Two-sided bounds for a Dirac particle in the tanh-regularized Coulomb potential

In the continuum in three dimensions (ħ = c = 1, unit mass), the radial Dirac equations are G′ + κG/r = (1 + E − V)F and F′ − κF/r = (1 − E + V)G, with V = −0.9 tanh(0.2r)/r. Bound the lowest level above −1 for κ = −1 (1s1/2), κ = −2 (2p3/2) and κ = 1 (2p1/2). Errors are relative to the binding energy 1 − E.

Bounds are rounded outwards (lower ones down, upper ones up). Errors come from the printed numbers.

Eliminating F shows that Q = ∫[(G′ + κG/r)²/(1 + E − V) + (1 − E + V)G²] dr vanishes on an eigenfunction. Its denominator is positive for E > −1, as V ≤ 0. Completing the square with any guess y(r) for −F/G gives Q ≥ ∫(1 + y²)(L − E)G² dr, where L = V + (1 − y² + y′ − 2κy/r)/(1 + y²). So E ≥ inf L. Since Q falls as E rises, any G with Q < 0 at a trial energy under 1 puts a level below it (Talman's minimax). Averages are taken in G². From a simple start, and with coefficients from convex optimization, each step adds the term that does best and can be rounded and proved in interval arithmetic, with near ties going to the shorter formula. A few of the others, picked by rank, are compared with it, using unrounded and uncertified optima. The tables give L at a few radii, the lower bound's error, and the time to round and prove it. Errors are measured from the middle of a validated node count's interval.

Take κ = −1 (1s1/2). As V ≥ −0.9/r, E ≥ √(1 − 0.9²) ≥ 0.435 (457%).
1. With y = 0.1, L = V + (0.99 + 0.2/r)/1.01 ≥ 0.88, tightest at r ≈ 4.0.
2. Adding r e^(−0.05r) removes 88% of the error. That gain would be 99% as large with r/√(100 + r²) and 41% with e^(−0.5r). With y = 0.01 + 0.0257r e^(−0.05r), y′ + 2y/r = 0.02/r + 0.001285(60 − r)e^(−0.05r) and L ≥ 0.8962, tightest at r ≈ 3.6.
3. Adding r/(100 + r²) removes 85% of the error. That gain would be 86% as large with e^(−0.05r) and 22% with 1/(2 + r). The constant drops out. With y = 0.0215r e^(−0.05r) + 0.716r/(100 + r²), y′ + 2y/r = 0.001075(60 − r)e^(−0.05r) + 0.716(300 + r²)/(100 + r²)² and L ≥ 0.89813, tightest at r ≈ 4.5 and 11.
4. Adding r/√(400 + r²) removes 79% of the error. That gain would be 96% as large with r/(4 + r²) and 1.8% with r/(0.04 + r²). With y = 0.005r e^(−0.05r) + 1.47r/(100 + r²) + 0.13735r/√(400 + r²), y′ + 2y/r = 0.00025(60 − r)e^(−0.05r) + 1.47(300 + r²)/(100 + r²)² + 0.2747(600 + r²)/(400 + r²)^(3/2) and L ≥ 0.898404, tightest at r ≈ 3.2 and 8.0.
A node count gives 0.89847748 < E < 0.89847749.
step | L(1) | L(3) | L(5.4) | L(8.4) | L(10) | error | time
1 | 1.001 | 0.885 | 0.885 | 0.904 | 0.913 | 18% | 10 ms
2 | 0.9120 | 0.8966 | 0.8978 | 0.8999 | 0.8996 | 2.2% | 50 ms
3 | 0.90224 | 0.89859 | 0.89819 | 0.89827 | 0.89817 | 0.34% | 0.1 s
4 | 0.898906 | 0.898407 | 0.898451 | 0.898408 | 0.898504 | 0.072% | 0.2 s
G = r e^(−0.24r) has ⟨V⟩ ≈ −0.126597 and ⟨0.24²/(1.9019 − V)⟩ ≈ 0.028403, whose sum is below −0.0981, so E ≤ 0.9019 (3.4%). G = r e^(−0.426√(r² + 64)) has ⟨V⟩ ≈ −0.130628944 and ⟨(0.426r/√(64 + r²))²/(1.89848 − V)⟩ ≈ 0.029108108, whose sum is below −0.10152, so E ≤ 0.89848 (0.0025%). The Schrödinger equation gives about 0.898674, rest mass included, which these bounds exclude even without the node count.

Take κ = −2 (2p3/2). As V ≥ −0.9/r, E ≥ √(1 − (0.9/2)²) ≥ 0.8930 (64%).
1. With y = 0.14, L = V + (0.9804 + 0.56/r)/1.0196 ≥ 0.9261, tightest at r ≈ 7.3.
2. Adding e^(−0.2r) removes 85% of the error. That gain would be 99% as large with r e^(−0.05r). With y = 0.165 − 0.165e^(−0.2r), y′ + 4y/r = 0.66/r + 0.033(r − 20)e^(−0.2r)/r and L ≥ 0.9334, tightest at r ≈ 8.3.
3. Adding e^(−r) removes 95% of the error. That gain would be 99.9% as large with r/√(4 + r²). With y = 0.16697 − 0.1914e^(−0.2r) + 0.06e^(−r), y′ + 4y/r = 0.66788/r + 0.03828(r − 20)e^(−0.2r)/r + 0.06(4/r − 1)e^(−r) and L ≥ 0.93461, tightest at r ≈ 2.8, 7.1 and 11.
A node count gives 0.9346716 < E < 0.9346717.
step | L(3) | L(5.6) | L(8.6) | L(13) | L(20) | error | time
1 | 0.9835 | 0.9298 | 0.9273 | 0.9353 | 0.9440 | 13% | 20 ms
2 | 0.9446 | 0.9349 | 0.9335 | 0.9343 | 0.9361 | 1.9% | 0.1 s
3 | 0.934628 | 0.934647 | 0.934620 | 0.934633 | 0.935505 | 0.094% | 0.1 s
G = r² e^(−0.26r) has ⟨V⟩ ≈ −0.097370 and ⟨0.26²/(1.9359 − V)⟩ ≈ 0.033255, whose sum is below −0.0641, so E ≤ 0.9359 (1.9%). G = r² e^(−0.33√(r² + 36)) has ⟨V⟩ ≈ −0.09988831 and ⟨(0.33r/√(36 + r²))²/(1.934696 − V)⟩ ≈ 0.03458405, whose sum is below −0.065304, so E ≤ 0.934696 (0.037%).

Take κ = 1 (2p1/2).
1. With y = −1.42/r + 0.13, y′ − 2y/r = 4.26/r² − 0.26/r and L ≥ 0.9251, tightest at r ≈ 7.1.
2. Adding e^(−0.2r) removes 98% of the error. That gain would be 91% as large with r/(4 + r²). With y = −1.355/r + 0.1586 − 0.2137e^(−0.2r), y′ − 2y/r = 4.065/r² − 0.3172/r + 0.04274(10 + r)e^(−0.2r)/r and L ≥ 0.93366, tightest at r ≈ 9.4.
3. Adding 1/(20 + r) removes 58% of the error. That gain would be 99% as large with r/(5 + r). With y = −1.38/r + 0.175 − 0.191e^(−0.2r) − 0.4954/(20 + r), y′ − 2y/r = 4.14/r² − 0.35/r + 0.0382(10 + r)e^(−0.2r)/r + 0.4954(40 + 3r)/(r(20 + r)²) and L ≥ 0.933737, tightest at r ≈ 6.2 and 13.
A node count gives 0.9337929 < E < 0.9337930.
step | L(3) | L(5.4) | L(8.5) | L(12) | L(20) | error | time
1 | 0.9739 | 0.9293 | 0.9265 | 0.9339 | 0.9458 | 13% | 70 ms
2 | 0.93372 | 0.93368 | 0.93367 | 0.93374 | 0.93554 | 0.20% | 0.1 s
3 | 0.933853 | 0.933755 | 0.933777 | 0.933741 | 0.934403 | 0.085% | 0.2 s
G = r² e^(−0.26r) has ⟨V⟩ ≈ −0.097370 and ⟨(3/r − 0.26)²/(1.9351 − V)⟩ ≈ 0.032406, whose sum is below −0.0649, so E ≤ 0.9351 (2.0%). G = r² e^(−0.372√(r² + 64)) has ⟨V⟩ ≈ −0.10067477 and ⟨(3/r − 0.372r/√(64 + r²))²/(1.933806 − V)⟩ ≈ 0.03448026, whose sum is below −0.066194, so E ≤ 0.933806 (0.020%).

Without the node counts, the best bounds above put E(−2) − E(−1) between 0.03613 and 0.03630, and E(1) − E(−2) between −0.00096 and −0.00080, which fixes the sign of this spin–orbit splitting.